Bound states of a waveguide junction with three leads

· · · A · · · ·
· · B C D E F →
↑ · · G H · I ·
J K L M · · · ·
· ↓ · · · · · ·

A to M are unit squares. Each arrow continues its row or column to infinity. With hard walls, bound the eigenvalues λₙ of −∇² below the continuum.

Bounds are rounded outwards (lower ones down, upper ones up). Gaps and binding energies come from the printed numbers.

The leads are 1 wide, so the continuum's edge is π² = 9.869604. Hersch's method gives each shared border its own number p, and adds p∫ψ² over that border to the energy on one side and −p∫ψ² on the other, which changes nothing in total. Each piece then separates into intervals with these Robin coefficients at their ends (∞ at walls), and λ₁ is at least the lowest piece's level. The table gives each interval's two coefficients and its ground state, with rounded constants and coordinates measured within the piece, and adds up the exact levels, each rounded down.

piece | x ends: ground state | y ends: ground state | level ≥
A | (∞, ∞): sin(πx) | (−2.5, ∞): sinh(2.46(1−y)) | 9.86 − 6.08 = 3.78
B | (∞, −2.5): sinh(2.46x) | (∞, ∞): sin(πy) | −6.08 + 9.86 = 3.78
C | (2.5, 0.3): sin(1.31x + 0.48) | (0.4, 2.5): sin(1.36(1−y) + 0.50) | 1.72 + 1.84 = 3.56
D | (−0.3, 2.5): sin(0.903(1−x) + 0.35) | (0.2, ∞): sin(1.69(1−y)) | 0.81 + 2.85 = 3.66
E | (−2.5, 1.4): cosh(2.51(1−x) + 0.63) | (∞, ∞): sin(πy) | −6.30 + 9.86 = 3.56
F | (−1.4, 2.5): sinh(1.34(1−x) + 0.60) | (2.5, ∞): sin(2.38(1−y)) | −1.81 + 5.66 = 3.85
G | (∞, 0.4): sin(1.79x) | (1.6, −0.4): sin(0.630y + 0.38) | 3.20 + 0.39 = 3.59
H | (−0.4, ∞): sin(1.26(1−x)) | (∞, −0.2): sin(1.43y) | 1.59 + 2.05 = 3.64
I | (∞, ∞): sin(πx) | (∞, −2.5): sinh(2.46y) | 9.86 − 6.08 = 3.78
J | (∞, −1.6): sinh(1.43x) | (∞, 2.5): sin(2.38y) | −2.04 + 5.66 = 3.62
K | (1.6, −1.4): sinh(1.39x + 1.3) | (2.5, ∞): sin(2.38(1−y)) | −1.93 + 5.66 = 3.73
L | (1.4, −2.5): cosh(2.51x + 0.63) | (∞, ∞): sin(πy) | −6.30 + 9.86 = 3.56
M | (2.5, ∞): sin(2.38(1−x)) | (∞, −1.6): sinh(1.43y) | 5.66 − 2.04 = 3.62

The leads at F, J and K, with p = −2.5, have π² − 2.5² ≥ 3.61. So λ₁ ≥ 3.56.

Cutting off a lead 1.5 widths down with a Robin wall of coefficient κ leaves a tail that costs at least its threshold minus κ². So λₙ is at least the smaller of that and the cut region's n-th level, which finite elements bound by Lehmann–Goerisch. The same functions, with tails that decay at the rate κ, give upper bounds. Binding is the edge minus the upper bound.

n | κ | lower | upper | binding/edge | gap/binding
1 | 2.418 | 4.01744 | 4.01748 | 59.3% | 0.00068%
2 | 1.499 | 7.62048 | 7.62064 | 22.8% | 0.0071%
3 | 1.366 | 8.00033 | 8.00050 | 18.9% | 0.0091%
4 | 1.24 | 8.33035 | 8.33055 | 15.6% | 0.013%
5 | 0.9818 | 8.90505 | 8.90532 | 9.77% | 0.028%

Neumann cuts 0.5 widths down the leads leave level 6 at or above 9.938, so exactly five levels lie below the edge. The maps give the trial probabilities in percent (uncertified), with the sign of ψ, or ± where both signs matter.

n = 1, with under 1% in the leads:
 ·  ·  ·  1  ·  ·  ·
 ·  ·  1 32 23  1 <1
 ·  ·  · 23 18  · <1
<1 <1 <1  1  ·  ·  ·

n = 2, with 17% in the leads:
  ·   ·   ·  <1   ·   ·   ·
  ·   ·  <1  <1  <1  <1  <1
  ·   ·   ·  <1  <1   ·  <1
+19 +53  +9  +2   ·   ·   ·

n = 3, with 11% in the leads:
  ·   ·   ·  <1   ·   ·   ·
  ·   ·  <1  −2  +3 +13 +58
  ·   ·   ·  <1  +1   · +12
 <1  <1  <1  <1   ·   ·   ·

n = 4, with 1% in the leads:
  ·   ·   ·  +8   ·   ·   ·
  ·   ·  +7 +37  ±2  <1  +1
  ·   ·   · −16 −13   ·  <1
 +1  +1  −2 −11   ·   ·   ·

n = 5, with 3% in the leads:
  ·   ·   ·  −1   ·   ·   ·
  ·   ·  −2  −8 +27  +5  −4
  ·   ·   · −16  +7   ·  −1
 +1  +1  −5 −19   ·   ·   ·